Ground-state bootstrap of a chain of double wells

On the whole of ℝ³, with ħ = 1, H = ½(p_x² + p_y² + p_z²) + V and
  V = −(x² + y² + z²) + (x⁴ + y⁴ + z⁴) − 0.5xy + 0.5yz.
Bound the ground energy E₀ on both sides.

Bounds, including derived ones, are rounded outwards (lower ones down, upper ones up). Widths and growth factors come from the printed numbers, and keep two significant digits.

Expanded, V = x⁴ + y⁴ + z⁴ − x² − 0.5xy − y² + 0.5yz − z². The ground state is invariant under (x, y, z) → (−x, −y, −z) and (x, z) → (−z, −x). The partial derivatives of V are
  V_x = 4x³ − 2x − 0.5y
  V_y = 4y³ − 0.5x − 2y + 0.5z
  V_z = 4z³ + 0.5y − 2z
Stationarity, ⟨[H, O]⟩ = 0, gives
  O = xp_x: ⟨p_x²⟩ = 4⟨x⁴⟩ − 2⟨x²⟩ − 0.5⟨xy⟩
  O = yp_y: ⟨p_y²⟩ = 4⟨y⁴⟩ − 0.5⟨xy⟩ − 2⟨y²⟩ + 0.5⟨yz⟩
  O = xp_y − yp_x: −4⟨x³y⟩ + 4⟨xy³⟩ − 0.5⟨x²⟩ + 0.5⟨xz⟩ + 0.5⟨y²⟩ = 0
  O = yp_z − zp_y: −4⟨y³z⟩ + 4⟨yz³⟩ + 0.5⟨xz⟩ + 0.5⟨y²⟩ − 0.5⟨z²⟩ = 0
So E₀ = ⟨ε⟩, with ε = 3x⁴ + 3y⁴ + 3z⁴ − 2x² − xy − 2y² + yz − 2z².

Every state has ⟨O†O⟩ ≥ 0, and the ground state also has ⟨O†[H, O]⟩ ≥ 0, as O cannot lower its energy. For O = ∂_x + W, with a polynomial W, these are ⟨P⟩ ≥ 0 and ⟨N⟩ ≥ 0, where
  P = xV_x + W² − W_x, N = ½V_xx − 2WV_x + 0.5|∇W|², and likewise in the other variables.

From below:
  O = ∂_x + 0.8x − 0.3y + 0.1z: P₁ = 4x⁴ − 1.36x² − 0.98xy + 0.16xz + 0.09y² − 0.06yz + 0.01z² − 0.8
  O = ∂_y − 0.3x + 0.9y + 0.3z: P₂ = 4y⁴ + 0.09x² − 1.04xy − 0.18xz − 1.19y² + 1.04yz + 0.09z² − 0.9
  O = ∂_z + 0.1x + 0.3y + 0.8z: P₃ = 4z⁴ + 0.01x² + 0.06xy + 0.16xz + 0.09y² + 0.98yz − 1.36z² − 0.8
  ε − 0.5P₁ − 0.5P₂ − 0.5P₃ = x⁴ + y⁴ + z⁴ − 1.37x² − 0.02xy − 0.07xz − 1.495y² + 0.02yz − 1.37z² + 1.25
This equals −0.35 + vᵀGv, where the positive pivots of G's Gaussian elimination show that it is a sum of squares:
  v = (z², yz, y², xz, xy, x², 1), G = [1, 0, −0.015, 0, 0.007, −0.017, −0.685; 0, 0.03, 0, −0.007, −0.0221, −0.007, 0.01; −0.015, 0, 1, 0.0221, 0, −0.015, −0.7475; 0, −0.007, 0.0221, 0.034, 0.007, 0, −0.035; 0.007, −0.0221, 0, 0.007, 0.03, 0, −0.01; −0.017, −0.007, −0.015, 0, 0, 1, −0.685; −0.685, 0.01, −0.7475, −0.035, −0.01, −0.685, 1.6], pivots ≈ 1.0, 0.030, 1.0, 0.032, 0.014, 1.0, 0.045
Hence E₀ ≥ −0.35.

From above:
  O = ∂_x + 2.8x − 0.1y: N₄ = −22.4x⁴ + 0.8x³y + 17.2x² + 2.4xy − 0.1y² + 2.925
  O = ∂_y − 0.1x + 2.6y + 0.1z: N₅ = 0.8xy³ − 20.8y⁴ − 0.8y³z − 0.1x² + 2.2xy + 0.2xz + 16.4y² − 2.2yz − 0.1z² + 2.39
  O = ∂_z + 0.1y + 2.8z: N₆ = −0.8yz³ − 22.4z⁴ − 0.1y² − 2.4yz + 17.2z² + 2.925
  −ε − 0.15N₄ − 0.17N₅ − 0.15N₆ = 0.36x⁴ − 0.12x³y − 0.136xy³ + 0.536y⁴ + 0.136y³z + 0.12yz³ + 0.36z⁴ − 0.563x² + 0.266xy − 0.034xz − 0.758y² − 0.266yz − 0.563z² − 1.2838
This equals −2.12 + vᵀGv:
  v = (z², yz, y², xz, xy, x², 1), G = [0.36, 0.06, −0.03, 0, −0.016, −0.01, −0.2815; 0.06, 0.06, 0.068, 0.016, −0.02, 0.016, −0.133; −0.03, 0.068, 0.536, 0.02, −0.068, −0.03, −0.379; 0, 0.016, 0.02, 0.02, −0.016, 0, −0.017; −0.016, −0.02, −0.068, −0.016, 0.06, −0.06, 0.133; −0.01, 0.016, −0.03, 0, −0.06, 0.36, −0.2815; −0.2815, −0.133, −0.379, −0.017, 0.133, −0.2815, 0.8362], pivots ≈ 0.36, 0.050, 0.43, 0.015, 0.041, 0.24, 0.029
Hence E₀ ≤ 2.12.

Give weight 1 to x, y and z and weight 2 to each momentum. Both conditions, for all O up to a total weight, and stationarity, for products of two such O, form a semidefinite program in the moments. Its least and greatest ⟨H⟩ bound E₀, and its duals are checked exactly. The width between the bounds is relative to the zero-point energy, E₀ − min V ≈ 2.33.

constraints | free moments | lower | upper | width | seconds
⟨V⟩ with position moments only | 13 | −1.3416 | none | — | 0.04
weight 2, without ⟨O†[H, O]⟩ ≥ 0 | 12 | −0.25 | none | — | 0.04
weight 2 (13 operators) | 12 | −0.25 | 2.02 | 0.97 | 0.07
weight 3 (32 operators) | 32 | 0.958 | 1.27 | 0.13 | 0.2
weight 4 (71 operators) | 65 | 0.98438 | 0.999 | 0.0063 | 1
weight 5 (140 operators) | 129 | 0.9845826 | 0.984637 | 2.3×10⁻⁵ | 10
weight 6 (259 operators) | 225 | 0.98458378 | 0.98458428 | 2.1×10⁻⁷ | 84

Trial states give E₀ ≤ 1.014 (Hartree product) and E₀ ≤ 0.98458384 (24 oscillator states a variable). The bootstrap's upper bound passes the first at weight 4.

With constraints left out at weight 4, each bound's distance from the opposite end of the best interval, [0.98458378, 0.98458384], grows by the factor in brackets:

restriction | lower | upper
no product of two momenta | 0.9827 (×9.2) | 1.002 (×1.2)
no O above weight 2 mixes variables | 0.98365 (×4.6) | 1.011 (×1.8)
no O above weight 2 mixes three variables | 0.98438 (×1.0) | 0.999 (×1.0)
⟨O†[H, O]⟩ ≥ 0 only to weight 3, stationarity kept | 0.958 (×130) | 1.27 (×20)
no O of weight 4 acts on y | 0.9750 (×47) | 1.10 (×8.0)

The same constraints bound other means. The further columns are uncertified.

mean of | certified at weight 4 | a loose optimum at weight 2, without ⟨O†[H, O]⟩ ≥ 0 | Hartree product state
x² | [0.3855, 0.3920] | 0.70 | 0.38
y² | [0.3926, 0.4006] | 0.74 | 0.38
xy | [0.0562, 0.0637] | 0.28 | 0 within 10⁻⁴
xz | [−0.0174, −0.0099] | −0.14 | 0 within 10⁻⁴
x⁴ | [0.3774, 0.3828] | 0.49 | 0.37
p_x² | [0.7098, 0.7171] | 0.42 | 0.71

The covariance of x and y is in [0.0562, 0.0637], so they are correlated. O = 0.85x + y − 0.85z − 0.09x³ − 0.03x²y − 0.03yz² + 0.09z³ has zero mean, ⟨O[H, O]⟩ ≤ 1.0469 and ⟨O²⟩ ≥ 1.0044, so E₁ − E₀ ≤ 1.043 (diagonalization gives 0.998). The harmonic approximation min V + ½Σω, with min V ≈ −1.342 and ω ≈ 2.30, 2.37, 2.67, gives 2.328, which is provably too high.